The scattering length of the potential e^(−r) − e^(−6r)/2 in the s wave, bounded by its Born series

In the continuum in three dimensions, H = −∇² + g v(r) (ħ = 1, mass ½), with v(r) = e^(−r) − e^(−6r)/2. At zero energy and ℓ = 0 the radial function R approaches 1 − a/r. How tightly do N Born terms confine a at g = 40 and g = −0.87, and what changes with v multiplied by e^(−r)?

Bounds are rounded outwards (lower ones down, upper ones up), as is the limit on the eigenvalues x, but coefficients in formulas go to the nearest. Percentages, except shares of μ, come from the printed numbers.

Expand r R = Σ(−g)ⁿfₙ from the free solution f₀ = r. Later orders are bounded and solve −fₙ₊₁″ = v fₙ with fₙ₊₁(0) = 0. Then a = m₀g − m₁g² + m₂g³ − …, with mₙ = fₙ₊₁(∞).

v f₀ = r e^(−r) − r e^(−6r)/2
f₁ = 431/216 − (2 + r)e^(−r) + (1/216 + r/72)e^(−6r)
m₀ = 431/216 ≈ 1.995370
v f₁ = 431e^(−r)/216 − (2 + r)e^(−2r) − 431e^(−6r)/432 + (217/216 + 37r/72)e^(−7r) − (1/432 + r/144)e^(−12r)
f₂ = 52964915/42674688 − 431e^(−r)/216 + (3/4 + r/4)e^(−2r) + 431e^(−6r)/15552 − (1741/74088 + 37r/3528)e^(−7r) + (1/41472 + r/20736)e^(−12r)
m₁ = 52964915/42674688 ≈ 1.241132
m₂ ≈ 0.8410521, m₃ ≈ 0.5768134, m₄ ≈ 0.3963985, m₅ ≈ 0.2725135, m₆ ≈ 0.1873586

These are moments of a positive measure μ on the eigenvalues x of the Birman–Schwinger kernel K = √v (−∇²)⁻¹ √v, and a = ∫ g dμ/(1 + gx). Here Tr K = 71/72 ≈ 0.98611 and Tr K² = 250609/508032 ≈ 0.49329, which exceeds each x², so 0 < x < 1/1.42. For g > −1.42, Jensen's inequality for dμ shows that (431g/216)/(1 + 0.622006g) is below a for repulsion and above it for attraction. For x dμ it gives a ≤ 431g/216 − 1.24113g²/(1 + 0.677649g). For (1 − 1.42x)dμ, whose mean is (m₁ − 1.42m₂)/(m₀ − 1.42m₁) ≈ 0.201053, it gives a ≥ 0.326048g/(1 + 0.201053g) + 1.66932g/(1 + 50g/71). With m₀m₂ − m₁² ≈ 0.13780, m₀m₃ − m₁m₂ ≈ 0.10710 and m₁m₃ − m₂² ≈ 0.0085329, the two-point Gauss rule sharpens the first formula to (431g/216 + 0.309671g²)/(1 + 0.777201g + 0.0619215g²). Decimals are shown rounded, while these formulas, the Born sums and the bounds use unrounded ones. The tables use such rules for N moments, fixing nodes at the ends of the range as needed (Radau, Lobatto), and gaps are relative to a as found by direct integration.

At g = 40 the series diverges, its radius being below m₀/m₁ ≈ 1.608:
N | Born sum | lower | upper | gap
1 | 79.81 | 2.73 | 79.9 | 1590%
2 | −1906 | 3.08 | 11.74 | 179%
3 | 51920 | 3.73 | 9.17 | 112%
4 | −1425000 | 4.38 | 8.08 | 76%
5 | 3.917×10⁷ | 4.42 | 5.26 | 17%
6 | −1.077×10⁹ | 4.775 | 5.22 | 9.2%
7 | 2.962×10¹⁰ | 4.780 | 4.876 | 2.0%
Direct integration (uncertified) gives 4.843, so the upper bound has 87% of the slack at N = 4.

At g = −0.87 the sector has no bound state, since 0.87 < 1.42:
N | Born sum | lower | upper | gap
1 | −1.736 | −4.49 | −1.73 | 68%
2 | −2.675 | −4.17 | −3.78 | 9.6%
3 | −3.229 | −4.094 | −4.024 | 1.7%
4 | −3.560 | −4.067 | −4.05062 | 0.40%
5 | −3.757 | −4.05223 | −4.051286 | 0.023%
6 | −3.875 | −4.051344 | −4.05130906 | 0.00086%
Direct integration (uncertified) gives −4.05130938, so the four-term sum misses by 12% and the Gauss rule by 0.017%.

With v multiplied by e^(−r):
v f₀ = r e^(−2r) − r e^(−7r)/2
f₁ = 339/1372 − (1/4 + r/4)e^(−2r) + (1/343 + r/98)e^(−7r)
m₀ = 339/1372 ≈ 0.2470845
m₁ ≈ 0.03775134, m₂ ≈ 0.006270682, m₃ ≈ 0.001053581
Now Tr K = 47/196 ≈ 0.23980 and Tr K² = 183829/6223392 ≈ 0.029538, so 0 < x < 1/5.8. For g > −5.8, 0.0393302g/(1 + 0.0491130g) + 0.207754g/(1 + 5g/29) ≤ a ≤ 339g/1372 − 0.0377513g²/(1 + 0.166105g). At g = 40 that is 1.58 ≤ a ≤ 1.99, around the integrated 1.728, a gap of 24% instead of 112%. The Gauss rule (339g/1372 + 0.00918335g²)/(1 + 0.189954g + 0.00364384g²) gives a ≥ 1.703. Numerically, the largest x is 1/5.938 instead of 1/1.454, and its share of μ 89% again.